One hole at infinite repulsion on a bow tie

Four electrons, at most one to a site, move with the hopping T for each spin, whose one-particle matrix is also called T. For this Hamiltonian H, enclose the lowest eigenvalue E₀, and compare it with the fully polarized states, for
  (a) T = −(c₁†c₂ + c₁†c₃ + 3c₂†c₃ + 3c₃†c₄ + 3c₃†c₅ + 2c₄†c₅ + h.c.)
  (b) T = −(3c₁†c₂ + 2c₁†c₃ + 2c₂†c₃ + 2c₃†c₄ + 2c₃†c₅ + 3c₄†c₅ + h.c.)
  (c) T = −(c₁†c₂ + c₁†c₃ + c₂†c₃ + c₃†c₄ + c₃†c₅ + c₄†c₅ + h.c.)
  (d) T = −(3c₁†c₂ + c₁†c₃ + c₂†c₃ + c₃†c₄ + c₃†c₅ + 3c₄†c₅ + h.c.)

Bounds are rounded outwards (lower ones down, upper ones up). Percentages come from the rounded numbers as printed.

(a) Split a state by the hole's site. Each hop maps one part unitarily onto another, so by Cauchy–Schwarz the energy is at least that of one particle whose amplitudes are the parts' norms, with every hopping negative (Nagaoka). For a positive vector, the least ratio of image to vector bounds that matrix from below. The negative hoppings map (6, 13, 24, 17, 17) to (−37, −78, −147, −106, −106), so E₀ ≥ −106/17 ≥ −6.2353.

Among polarized electrons the hole moves with −T. For the hole's amplitudes x in a polarized state, xᵀ(5 − T)x = (1/5)(5x₁ + x₂ + x₃)² + (1/30)(12x₂ + 7x₃)² + (1/5)(3x₃ + 5x₄ + 2x₅)² + (3/35)(3x₃ + 7x₅)² + (25/42)x₃², so no polarized state lies below −5.

Pair the electrons instead, in singlets (i,j) = (c†ᵢ↑c†ⱼ↓ + c†ⱼ↑c†ᵢ↓)/√2, and add up one pairing for each site of the hole:
hole | singlets | amplitude a
1 | (2,3)(4,5) | 1
2 | (1,3)(4,5) | 2
3 | (1,2)(4,5) | 4
4 | (1,2)(3,5) | 3
5 | (1,2)(3,4) | 3
A hop moves one end of a singlet, and each loop of 2k sites by which two pairings differ gives their overlap a factor (−½)ᵏ⁻¹. The hops have the overlaps 1 on 1–2, 1–3, 2–3, 3–4, 3–5, 4–5. So ⟨H⟩ = −2Σ |Tᵢⱼ|·overlap·aᵢaⱼ/Σ aᵢ² = −2(2 + 4 + 24 + 36 + 36 + 18)/39 = −80/13 ≤ −6.1538, and no ground state is fully polarized.

Hence −6.2353 ≤ E₀ ≤ −6.1538, a gap of 1.3% of the trial energy's depth below the spectrum's mean (at 0). Numerically (uncertified) E₀ ≈ −6.1586, so the lower bound has 94% of the slack.

(b) The negative hoppings map (13, 13, 18, 13, 13) to (−75, −75, −104, −75, −75), so E₀ ≥ −52/9 ≥ −5.7778.

For the hole's amplitudes x in a polarized state, xᵀ(3 − T)x = (1/3)(3x₁ + 3x₂ + 2x₃)² + (1/3)(2x₃ + 3x₄ + 3x₅)² + (1/3)x₃², so no polarized state lies below −3.

Pair the electrons instead:
hole | singlets | amplitude a
1 | (2,3)(4,5) | 3
2 | (1,3)(4,5) | 3
3 | (1,2)(4,5) | 4
4 | (1,2)(3,5) | 3
5 | (1,2)(3,4) | 3
The hops have the overlaps 1 on 1–2, 1–3, 2–3, 3–4, 3–5, 4–5. So ⟨H⟩ = −2(27 + 24 + 24 + 24 + 24 + 27)/52 = −75/13 ≤ −5.7692, and no ground state is fully polarized.

Hence −5.7778 ≤ E₀ ≤ −5.7692, a gap of 0.15% of the trial energy's depth below the spectrum's mean (at 0). Numerically E₀ ≈ −5.77200, so the lower bound has 67% of the slack.

(c) The negative hoppings map (16, 16, 25, 16, 16) to (−41, −41, −64, −41, −41), so E₀ ≥ −41/16 = −2.5625.

For the hole's amplitudes x in a polarized state, xᵀ(2 − T)x = (1/2)(2x₁ + x₂ + x₃)² + (1/6)(3x₂ + x₃)² + (1/2)(x₃ + 2x₄ + x₅)² + (1/6)(x₃ + 3x₅)² + (2/3)x₃², so no polarized state lies below −2.

Pair the electrons instead:
hole | singlets | amplitude a
1 | (2,3)(4,5) | 2
2 | (1,3)(4,5) | 2
3 | (1,2)(4,5) | 3
4 | (1,2)(3,5) | 2
5 | (1,2)(3,4) | 2
The hops have the overlaps 1 on 1–2, 1–3, 2–3, 3–4, 3–5, 4–5. So ⟨H⟩ = −2(4 + 6 + 6 + 6 + 6 + 4)/25 = −2.56, and no ground state is fully polarized.

Hence −2.5625 ≤ E₀ ≤ −2.56, a gap of 0.098% of the trial energy's depth below the spectrum's mean (at 0). Numerically E₀ ≈ −2.56155, so the upper bound has 62% of the slack.

(d) The negative hoppings map (1, 1, 1, 1, 1) to (−4, −4, −4, −4, −4), so E₀ ≥ −4.

For the hole's amplitudes x in a polarized state, xᵀ(3 − T)x = (1/3)(3x₁ + 3x₂ + x₃)² + (1/3)(x₃ + 3x₄ + 3x₅)² + (7/3)x₃², so no polarized state lies below −3.

Pair the electrons instead:
hole | singlets | amplitude a
1 | (2,3)(4,5) | 1
2 | (1,3)(4,5) | 1
3 | (1,2)(4,5) | 1
4 | (1,2)(3,5) | 1
5 | (1,2)(3,4) | 1
The hops have the overlaps 1 on 1–2, 1–3, 2–3, 3–4, 3–5, 4–5. So ⟨H⟩ = −2(3 + 1 + 1 + 1 + 1 + 3)/5 = −4, and no ground state is fully polarized. The bounds meet, so E₀ = −4.